Gap of a frustration-free condensate with 4 modes

N bosons with annihilators a, b, c, d have the Hamiltonian H/N, where H = 2B₁†B₁ + 2B₂†B₂ + B₃†B₃ + B₄†B₄ + 2B₅†B₅ + B₆†B₆ + B₇†B₇ and
B₁ = a² − 2ac
B₂ = a² − 4cd
B₃ = ab − ac
B₄ = ac − 2bd
B₅ = ad − 2c²
B₆ = b² − d²
B₇ = cd − d²
Bound the least nonzero level Δ as N → ∞.

All bounds are rounded outwards (lower ones down, upper ones up). The percentage width comes from the printed bounds.

H is a sum of positive terms hᵢⱼ, one for each pair of particles. On monomials in the creation operators it acts by differentiation, and is an integer matrix. Two particles: H = [[8,0,−4,0,0,−8,0], [0,1,−1,0,0,0,0], [−8,−1,10,0,−2,0,0], [0,0,0,2,0,0,−2], [0,0,−2,0,4,0,0], [−16,0,0,0,0,33,−2], [0,0,0,−2,0,−1,4]] on a²,ab,ac,b²,bd,cd,d²; H = [[2,−8], [−4,16]] on ad,c²; and H = 0 on any other pair. So a pair term has norm at most 37.567.

Upper bounds. A condensate φ on which every B vanishes has zero energy. Move one boson to an eigenvector of the weighted sum of ∇B∇Bᵀ/|φ|². That state is an eigenstate of H/N up to an error of order 1/√N, so each nonzero eigenvalue x is at least Δ. For example, by amplitudes a:b:c:d,
2:1:1:1 has [[43,−2,−54,−30], [−2,12,−8,0], [−54,−8,105,11], [−30,0,11,49]]/7, x(49x³ − 1463x² + 10126x − 14288) = 0, so Δ ≤ 1.8989.

Lower bounds. H² sums products of pair terms that coincide (≥ 0), share one particle (T) or are disjoint (R ≥ 0). If T + tR ≥ κH for n particles and some fixed t, averaging over the n-subsets of N particles gives T + tR(n − 3)/(N − 3) ≥ κH(N − 2)/(n − 2). For large N the left side is at most H², so Δ ≥ κ/(n − 2).

Lower bounds on Δ as n grows. Knabe's version uses only the n-particle gap ε and the pair term's norm, and the other columns are κ/(n − 2):
n | largest matrix | gap ε of H ≥ | Knabe (ε − 37.567)/(n − 2) | t = 0 | t = 1 | t = 100 | seconds
3 | 20 | 1.883 | none | fails (≈ −10) | fails (≈ −10) | fails (≈ −10) | 0.02
4 | 35 | 4.926 | none | fails (≈ −4.3) | fails (≈ −1.4) | 1.57 | 0.03
5 | 56 | 7.023 | none | fails (≈ −1.3) | 0.468 | 1.864 | 0.03
7 | 120 | 10.92 | none | 0.293 | 1.23 | 1.883 | 0.09
10 | 286 | 16.66 | none | 0.968 | 1.52 | 1.8903 | 0.4

So 1.8903 ≤ Δ ≤ 1.8989, a width of 0.45% of the upper bound. A worst state (uncertified) at n = 10, t = 100 has mean composition 53:21:13:13%, against 57.1:14.3:14.3:14.3% for the best condensate above.